A Robin wall in a linear-plus-quartic potential

(a) A particle on x > 0, with ψ′(0) = −(1/4)ψ(0), has H = −d²/dx² + V with V = x⁴/2 + 4x (ħ²/2m = 1). Enclose its lowest energy E₀.
(b) As in (a), with V = 2x⁴ + 4x.
(c) As in (a), with V = 4x⁴ + 4x.

Bounds are rounded outwards (lower ones down, upper ones up). Gaps and percentages come from the rounded numbers as printed.

(a) The energy is ∫(ψ′² + Vψ²) − (1/4)ψ(0)². Completing the square with any W gives ∫((ψ′ + Wψ)² + Uψ²), with U = V + W′ − W², plus a boundary term. The boundary term is (W(0) − 1/4)ψ(0)², so W(0) = 1/4 gives E₀ ≥ inf U.

For W = 1/4, U = x⁴/2 + 4x − 1/16, and
  U + 1/16 = x⁴/2 + 4x ≥ 0
so E₀ ≥ −1/16 > −0.063.

With W = 1/4 + ax, inf U is largest near a = 1.79. For W = 1/4 + 7x/4, U = x⁴/2 + 4x + 7/4 − (49x²/16 + 7x/8 + 1/16), and
  U − 5/3 = x⁴/2 − 49x²/16 + 25x/8 + 1/48 = (x − 3/2)²(x²/2 + 227x/162 + 1/108) + 8x³/81 + x²/144 ≥ 0
so E₀ ≥ 5/3 > 1.666.

With W = 1/4 + ax + bx², inf U is largest near a = 2.15 and b = −0.705. For W = 1/4 + 13x/6 − 2x²/3, U = x⁴/2 + 4x + 13/6 − 4x/3 − (4x⁴/9 − 26x³/9 + 157x²/36 + 13x/12 + 1/16), and
  U − 199/96 = (x − 3/4)²(x²/18 + 107x/36 + 5/96) + (1/72)(x − 3/8)² ≥ 0
so E₀ ≥ 199/96 > 2.072.

Upper bound. In this form of the energy a trial state needs no condition at 0. Take ψ = (1 + 5x/2)φ with φ = e^(−5x/2), so that ψ′/φ = −25x/4. Averaging over the normalized φ², ⟨xⁿ⁺¹⟩/⟨xⁿ⟩ = (n + 1)/5, so ⟨x⟩ = 1/5, ⟨x²⟩ = 2/25, ⟨x³⟩ = 6/125, ⟨x⁴⟩ = 24/625, ⟨x⁵⟩ = 24/625 and ⟨x⁶⟩ = 144/3125. Then
  norm = ⟨25x²/4 + 5x + 1⟩ = 1/2 + 1 + 1 = 5/2
  kinetic = ⟨625x²/16⟩ = 25/8
  potential = ⟨25x⁶/8 + 5x⁵/2 + x⁴/2 + 25x³ + 20x² + 4x⟩ = 18/125 + 12/125 + 12/625 + 6/5 + 8/5 + 4/5 = 2412/625
Also ψ(0)²/∫φ² = 5, so E₀ ≤ (25/8 + 2412/625 − 5/4)/(5/2) = 28671/12500 < 2.294.

So 2.072 ≤ E₀ ≤ 2.294, a gap of 9.6% of the height above the sum of min V and the bare contact level (2.31). Numerically (uncertified) E₀ ≈ 2.2446. On the same scale the lower bounds −0.063, 1.666 and 2.072 miss it by 100%, 25% and 7.5%, and the upper by 2.1%.

(b) The boundary term is (W(0) − 1/4)ψ(0)², so W(0) = 1/4 gives E₀ ≥ inf U.

For W = 1/4, U = 2x⁴ + 4x − 1/16, and
  U + 1/16 = 2x⁴ + 4x ≥ 0
so E₀ ≥ −1/16 > −0.063.

With W = 1/4 + ax, inf U is largest near a = 2.20. For W = 1/4 + 11x/5, U = 2x⁴ + 4x + 11/5 − (121x²/25 + 11x/10 + 1/16), and
  U − 17/8 = 2x⁴ − 121x²/25 + 29x/10 + 1/80 = x(x − 9/10)²(2x + 18/5) + (1/50)(x − 2/5)² + 93/10000 ≥ 0
so E₀ ≥ 17/8 = 2.125.

With W = 1/4 + ax + bx², inf U is largest near a = 2.31 and b = −0.479. For W = 1/4 + 7x/3 − x²/2, U = 2x⁴ + 4x + 7/3 − x − (x⁴/4 − 7x³/3 + 187x²/36 + 7x/6 + 1/16), and
  U − 11/5 = x(x − 2/3)²(7x/4 + 14/3) + (1/4)(x − 13/27)² + 751/58320 ≥ 0
so E₀ ≥ 11/5 = 2.2.

Upper bound. Take ψ = (1 + 7x/2)φ with φ = e^(−3x), so that ψ′/φ = 1/2 − 21x/2. Averaging over the normalized φ², ⟨xⁿ⁺¹⟩/⟨xⁿ⟩ = (n + 1)/6, so ⟨x⟩ = 1/6, ⟨x²⟩ = 1/18, ⟨x³⟩ = 1/36, ⟨x⁴⟩ = 1/54, ⟨x⁵⟩ = 5/324 and ⟨x⁶⟩ = 5/324. Then
  norm = ⟨49x²/4 + 7x + 1⟩ = 49/72 + 7/6 + 1 = 205/72
  kinetic = ⟨441x²/4 − 21x/2 + 1/4⟩ = 49/8 − 7/4 + 1/4 = 37/8
  potential = ⟨49x⁶/2 + 14x⁵ + 2x⁴ + 49x³ + 28x² + 4x⟩ = 245/648 + 35/162 + 1/27 + 49/36 + 14/9 + 2/3 = 2731/648
Also ψ(0)²/∫φ² = 6, so E₀ ≤ (37/8 + 2731/648 − 3/2)/(205/72) = 116/45 < 2.578.

Take ψ = (1 + 11x/3 + 8x²)φ with φ = e^(−4x), so that ψ′/φ = −32x² + 4x/3 − 1/3. Averaging over the normalized φ², ⟨xⁿ⁺¹⟩/⟨xⁿ⟩ = (n + 1)/8, so ⟨x⟩ = 1/8, ⟨x²⟩ = 1/32, ⟨x³⟩ = 3/256, ⟨x⁴⟩ = 3/512, ⟨x⁵⟩ = 15/4096, ⟨x⁶⟩ = 45/16384, ⟨x⁷⟩ = 315/131072 and ⟨x⁸⟩ = 315/131072. Then
  norm = ⟨64x⁴ + 176x³/3 + 265x²/9 + 22x/3 + 1⟩ = 3/8 + 11/16 + 265/288 + 11/12 + 1 = 1123/288
  kinetic = ⟨1024x⁴ − 256x³/3 + 208x²/9 − 8x/9 + 1/9⟩ = 6 − 1 + 13/18 − 1/9 + 1/9 = 103/18
  potential = ⟨128x⁸ + 352x⁷/3 + 530x⁶/9 + 812x⁵/3 + 710x⁴/3 + 1060x³/9 + 88x²/3 + 4x⟩ = 315/1024 + 1155/4096 + 1325/8192 + 1015/1024 + 355/256 + 265/192 + 11/12 + 1/2 = 48547/8192
Also ψ(0)²/∫φ² = 8, so E₀ ≤ (103/18 + 48547/8192 − 2)/(1123/288) < 2.475.

So 2.200 ≤ E₀ ≤ 2.475, a gap of 11% of the height above the sum of min V and the bare contact level (2.50). Numerically (uncertified) E₀ ≈ 2.4413. On the same scale the lower bounds −0.063, 2.125 and 2.200 miss it by 100%, 13% and 9.7%, and the upper bounds 2.578 and 2.475 by 5.5% and 1.3%.

(c) The boundary term is (W(0) − 1/4)ψ(0)², so W(0) = 1/4 gives E₀ ≥ inf U.

For W = 1/4, U = 4x⁴ + 4x − 1/16, and
  U + 1/8 = 4x⁴ + 4x + 1/16 ≥ 0
so E₀ ≥ −1/8 > −0.13.

With W = 1/4 + ax, inf U is largest near a = 2.44. For W = 1/4 + 12x/5, U = 4x⁴ + 4x + 12/5 − (144x²/25 + 6x/5 + 1/16), and
  U − 93/40 = 4x⁴ − 144x²/25 + 14x/5 + 1/80 = x(x − 7/10)²(4x + 28/5) + 3x²/25 + 7x/125 + 1/80 ≥ 0
so E₀ ≥ 93/40 > 2.32.

Upper bound. Take ψ = (1 + 3x)φ with φ = e^(−3x), so that ψ′/φ = −9x. Averaging over the normalized φ², ⟨xⁿ⁺¹⟩/⟨xⁿ⟩ = (n + 1)/6, so ⟨x⟩ = 1/6, ⟨x²⟩ = 1/18, ⟨x³⟩ = 1/36, ⟨x⁴⟩ = 1/54, ⟨x⁵⟩ = 5/324 and ⟨x⁶⟩ = 5/324. Then
  norm = ⟨9x² + 6x + 1⟩ = 1/2 + 1 + 1 = 5/2
  kinetic = ⟨81x²⟩ = 9/2
  potential = ⟨36x⁶ + 24x⁵ + 4x⁴ + 36x³ + 24x² + 4x⟩ = 5/9 + 10/27 + 2/27 + 1 + 4/3 + 2/3 = 4
Also ψ(0)²/∫φ² = 6, so E₀ ≤ (9/2 + 4 − 3/2)/(5/2) = 14/5 = 2.8.

So 2.32 ≤ E₀ ≤ 2.80, a gap of 18% of the height above the sum of min V and the bare contact level (2.69). Numerically (uncertified) E₀ ≈ 2.626. On the same scale the lower bounds −0.13 and 2.32 miss it by 102% and 11%, and the upper by 6.5%.